Contact forces on a line: energy bounds for AABBC with masses 1 : 2 : 1

Particles on a continuous line, at zero total momentum, have H = Σpᵢ²/2mᵢ − Σgᵢⱼ δ(xᵢ − xⱼ), with ħ = 1, masses m_A = 1, m_B = 2 and m_C = 1, and couplings g_AA = 2, g_AB = 3, g_AC = 4, g_BB = 1 and g_BC = 1. Like particles are bosons. Bound the bottom E of the spectrum of AABBC, and test its stability.

Bounds given as decimals are rounded outwards (lower ones down, upper ones up), and decimal values of ε down. Percentages come from the printed numbers.

Pairs. If the kinetic energy is shared out as Σaᵢⱼpᵢⱼ², with pᵢⱼ conjugate to xᵢ − xⱼ, each attractive pair contributes at least −g²/4a. With μ the reduced mass, the naive a = 1/(8μ) drops the pairs' overall motion, and Hall and Post's a = (mᵢ + mⱼ)/(2μΣm) does not. Their optimized version also mixes spectators' momenta into each pᵢⱼ (particles are numbered alphabetically). Percentages are gaps to the best upper bound, relative to its size.
The attractive pairs AA, AB, AC, BB and BC get a = (1/4, 3/16, 1/4, 1/8, 3/16) and E ≥ −4 + 4 × (−12) + 2 × (−16) − 2 + 2 × (−4/3) = −266/3 (121%), or a = (2/7, 9/28, 2/7, 2/7, 9/28) and E ≥ −7/2 + 4 × (−7) + 2 × (−14) − 7/8 + 2 × (−7/9) = −4459/72 (54%). With p₁₂ = (p₁ − p₂)/2, p₁₃ = (p₁ − p₃)/2 − (5/68)p₂ − (3/136)p₄ + (1/136)p₅, p₁₅ = (p₁ − p₅)/2 + (1/158)p₂ + (6/79)(p₃ + p₄), p₃₄ = (p₃ − p₄)/2 and p₃₅ = (p₃ − p₅)/2 + (11/160)(p₁ + p₂) + (3/32)p₄, the shares can be a = (0.2614, 0.3644, 0.5314, 0.1234, 0.1318), rounded down, and E ≥ −49.40 (23%).

Orderings. Cut space into the orderings of the particles, and split each contact's g into shares y and y′ for the two orderings that meet there. In one ordering, give the particles numbers u that step up by y from left to right. Completing the squares |∂ᵢΨ + 2mᵢuᵢΨ|², with Σmu shifted to 0, absorbs those shares and leaves the energy ε = −2[Σmu² − (Σmu)²/Σm], so E ≥ min ε. One choice is y = g/2. Another is Barta's, 2mᵢuᵢ = −∂ᵢ ln ψ for ψ = exp(−Σκᵢⱼ|xᵢ − xⱼ|) with κ = μg, and then ε is ψ's local energy. Mirror images are counted together.
Here κ = 1 (AA), 2 (AB), 2 (AC), 1 (BB) and 2/3 (BC).
ordering | ε for y = g/2 | 2mu from ψ | its ε
AABBC | −132/7 | −7, −5, 7/3, 13/3, 16/3 | −1031/18
AABCB | −146/7 | −7, −5, 7/3, 4, 17/3 | −979/18
AACBB | −209/7 | −7, −5, 8/3, 11/3, 17/3 | −935/18
ABABC | −306/7 | −7, −5/3, −1, 13/3, 16/3 | −803/18
ABACB | −418/7 | −7, −5/3, −1, 4, 17/3 | −751/18
ABBAC | −258/7 | −7, −5/3, 1/3, 3, 16/3 | −791/18
ABBCA | −22 | −7, −5/3, 1/3, 4/3, 7 | −911/18
ABCAB | −390/7 | −7, −5/3, 0, 3, 17/3 | −679/18
ABCBA | −18 | −7, −5/3, 0, 5/3, 7 | −907/18
ACABB | −453/7 | −7, −4/3, −1, 11/3, 17/3 | −671/18
ACBAB | −334/7 | −7, −4/3, −1/3, 3, 17/3 | −683/18
BAABC | −306/7 | −17/3, −3, −1, 13/3, 16/3 | −575/18
BAACB | −418/7 | −17/3, −3, −1, 4, 17/3 | −523/18
BABAC | −474/7 | −17/3, −3, 1/3, 3, 16/3 | −563/18
BACAB | −114 | −17/3, −3, 0, 3, 17/3 | −451/18
BBAAC | −297/7 | −17/3, −11/3, 1, 3, 16/3 | −551/18
Halving is limited by BACAB, where u = (0, 3/2, 7/2, 11/2, 7) and E ≥ −2[571/4 − (49/2)²/7] = −114 (184%). Barta's choice is limited by AABBC, and gives E ≥ −1031/18 (43%).

Best shares. Maximizing min ε, with y + y′ ≥ g at each contact, is a convex problem, whose solution is rounded here. The last column compares its multipliers with the orderings' probabilities in the best one-term trial state, each rounded so that they add up to 1.
ordering | y | ε | probability
AABBC | 1, 2.482, 0.5, 1.223 | −40.51 | 0.071 / 0.059
AABCB | 1, 2.483, 1.17, −0.223 | −40.52 | 0.057 / 0.051
AACBB | 1, 3.131, −0.17, 0.5 | −40.52 | 0.058 / 0.052
ABABC | 2.358, 0.518, 1.446, 1.33 | −40.52 | 0.077 / 0.070
ABACB | 2.374, 0.517, 2.211, −0.33 | −40.52 | 0.061 / 0.060
ABBAC | 2.475, 0.5, 1.554, 1.367 | −40.53 | 0.087 / 0.081
ABBCA | 2.602, 0.5, 0.513, 2.633 | −40.51 | 0.078 / 0.070
ABCAB | 2.536, 0.349, 1.789, 0.38 | −40.51 | 0.062 / 0.066
ABCBA | 2.62, 0.487, 0.487, 2.62 | −40.52 | 0.036 / 0.033
ACABB | 2.234, 0.869, 1.372, 0.5 | −40.51 | 0.065 / 0.067
ACBAB | 2.434, 0.651, 1.628, 0.398 | −40.53 | 0.068 / 0.070
BAABC | 0.642, 1, 1.619, 1.412 | −40.52 | 0.063 / 0.070
BAACB | 0.626, 1, 2.485, −0.412 | −40.50 | 0.050 / 0.060
BABAC | 0.525, 1.442, 1.381, 1.566 | −40.51 | 0.073 / 0.081
BACAB | 0.464, 1.515, 1.515, 0.464 | −40.52 | 0.025 / 0.033
BBAAC | 0.5, 1.558, 1, 1.766 | −40.53 | 0.069 / 0.077
So E ≥ −40.53, and with six decimals in y, E ≥ −40.52 (0.92%, 0.1 s).

Upper bounds. The state exp(−Σ c × gap between neighbours) is continuous if each rate c depends only on the two groups that the gap separates, and an ordering then has weight Π1/c, as does its mirror image.
Barta's ψ has c = 7 (A|ABBC), 17/3 (B|AABC), 16/3 (C|AABB), 12 (AA|BBC), 26/3 (AB|ABC), 25/3 (AC|ABB), 28/3 (BB|AAC) and 29/3 (BC|AAB), and the weighted mean of its ε gives E ≤ −39.38. Rates (6.5, 6.5, 5.6, 11, 9.2, 8.6, 9.7, 10) give −39.96, and a sum of six such terms gives −40.15 (11 s).

Result. The same method bounds the fragments, whose energies are the break-up thresholds. For the whole cluster, −40.52 ≤ E ≤ −40.15. The thresholds obey E(AABC) ≥ −23.71, E(AABB) ≥ −21.57, E(ABBC) ≥ −16.82 and E(ABB) + E(AC) ≥ −12.42, and the rest are no lower than the last, so AABBC is stable by at least 16.